The Neumann gap of a polyomino of 23 squares

· · A B · ·
C D E F G H
I J · K L M
N O · P Q ·
R S · · T ·
U V W · · ·

With ∂ψ/∂n = 0 on the boundary of these 23 unit squares, the continuum −∇² has λ₁ = 0. Bound λ₂. Refine the bounds with high-order elements.

Bounds are rounded outwards (lower ones down, upper ones up). Widths come from the printed bounds.

Let m be the mean of ψ on a square. Over adjacent pairs, Σ(m − m′)² ≤ ∫|∇ψ|², and the variance within the squares is at most ∫|∇ψ|²/π². Adding the variances between and within them gives 1/λ₂ ≤ 1/a + 1/π², where a is the gap of the squares' graph Laplacian.

Dropping BF, IJ, KL, LM, NO, PQ, RS and UV leaves a tree. Join every pair of squares by its path. By Cauchy–Schwarz, 23/a is at most the largest total length of the paths through one link.

link | smaller side | sizes | each side's summed distances to it | total length
DE | CDIJNORSUVW | 11, 12 | 30, 30 | 11×12 + 12×30 + 11×30 = 822
EF | FGHKLMPQT | 9, 14 | 18, 44 | 9×14 + 14×18 + 9×44 = 774
FG | GHLMQT | 6, 17 | 9, 61 | 6×17 + 17×9 + 6×61 = 621
CD | CINRU | 5, 18 | 10, 57 | 5×18 + 18×10 + 5×57 = 555
DJ | JOSVW | 5, 18 | 10, 57 | 5×18 + 18×10 + 5×57 = 555
CI | INRU | 4, 19 | 6, 75 | 4×19 + 19×6 + 4×75 = 490
JO | OSVW | 4, 19 | 6, 75 | 4×19 + 19×6 + 4×75 = 490
IN | NRU | 3, 20 | 3, 94 | 3×20 + 20×3 + 3×94 = 402
OS | SVW | 3, 20 | 3, 94 | 3×20 + 20×3 + 3×94 = 402
GL | LQT | 3, 20 | 3, 81 | 3×20 + 20×3 + 3×81 = 363
NR | RU | 2, 21 | 1, 114 | 2×21 + 21×1 + 2×114 = 291
SV | VW | 2, 21 | 1, 114 | 2×21 + 21×1 + 2×114 = 291
LQ | QT | 2, 21 | 1, 101 | 2×21 + 21×1 + 2×101 = 265
GH | HM | 2, 21 | 1, 84 | 2×21 + 21×1 + 2×84 = 231
FK | KP | 2, 21 | 1, 73 | 2×21 + 21×1 + 2×73 = 209
AE | AB | 2, 21 | 1, 68 | 2×21 + 21×1 + 2×68 = 199
RU | U | 1, 22 | 0, 135 | 22 + 135 = 157
VW | W | 1, 22 | 0, 135 | 22 + 135 = 157
QT | T | 1, 22 | 0, 122 | 22 + 122 = 144
HM | M | 1, 22 | 0, 105 | 22 + 105 = 127
KP | P | 1, 22 | 0, 94 | 22 + 94 = 116
AB | B | 1, 22 | 0, 89 | 22 + 89 = 111

So a ≥ 23/822 and λ₂ ≥ 0.0279. The full Laplacian has the diagonal (2, 2, 2, 3, 3, 4, 3, 2, 3, 3, 3, 4, 2, 3, 3, 2, 3, 3, 3, 1, 2, 3, 1). With 0.0585 taken off it, the pivots are 1.94, 1.43, 1.94, 2.43, 1.83, 2.23, 2.49, 1.54, 2.28, 1.66, 2.36, 2.78, 0.649, 2.29, 1.50, 1.25, 0.547, 2.14, 1.06, −1.58, 1.35, 1.06, 0.00095. Only T's is negative, so a > 0.0585 and λ₂ ≥ 0.0581. From above, try a bilinear ψ with these corner values:

  ·   ·  −6  −7  −9   ·   ·
  8   6  −2  −7 −12 −16 −17
  9   8   3 −10 −14 −16 −17
 13  12  12 −16 −16 −17 −17
 17  17  17 −17 −18 −18   ·
 20  20  21  22 −19 −19   ·
 21  21  22  22   ·   ·   ·

Summed from A to W, ∫|∇ψ|² = (94 + 96 + 28 + 336 + 556 + 160 + 64 + 6 + 102 + 316 + 136 + 28 + 4 + 124 + 150 + 16 + 16 + 54 + 76 + 6 + 6 + 12 + 4)/6 = 1195/3, ∫ψ² = (1132 + 2802 + 2176 + 672 + 838 + 4240 + 7600 + 9804 + 4020 + 2908 + 7120 + 8944 + 10102 + 7894 + 7644 + 10108 + 10720 + 12348 + 12694 + 12324 + 15132 + 15882 + 17032)/36 = 46034/9 and ∫ψ = 3/2. Without its mean, ψ gives λ₂ ≤ 0.0779. On triangles of diameter h, Crouzeix–Raviart elements with Liu's correction, and conforming linear ones, give these lower and upper bounds:

h | edges | lower | upper | width/upper | time
1 | 154 | 0.0632 | 0.0793 | 20% | 20 ms
1/2 | 584 | 0.0677 | 0.0742 | 8.8% | 30 ms
1/4 | 2272 | 0.0696 | 0.0722 | 3.6% | 70 ms
1/8 | 8960 | 0.0703 | 0.0714 | 1.5% | 0.6 s (also bounding λ₃ to λ₆)

The finest mesh also proves λ₃ ≥ ρ = 0.351. For a normalized trial state u of energy Λ < ρ and a field σ with div σ = −Λu and σ·n = 0 on the walls, let η² = ∫|σ − ∇u|². Lehmann–Goerisch gives 1/λ₂ ≤ 1/Λ + ρη²/(Λ²(ρ − Λ)).

degree | triangles | η² | lower | upper Λ | width/upper | time
2 | 92 | 0.0020 | 0.0698 | 0.07231 | 3.5% | 30 ms
3 | 260, graded | 2.6×10⁻⁵ | 0.070857 | 0.0708903 | 0.047% | 50 ms
4 | 428, graded | 7.11×10⁻⁷ | 0.07087124 | 0.07087214 | 0.0013% | 0.1 s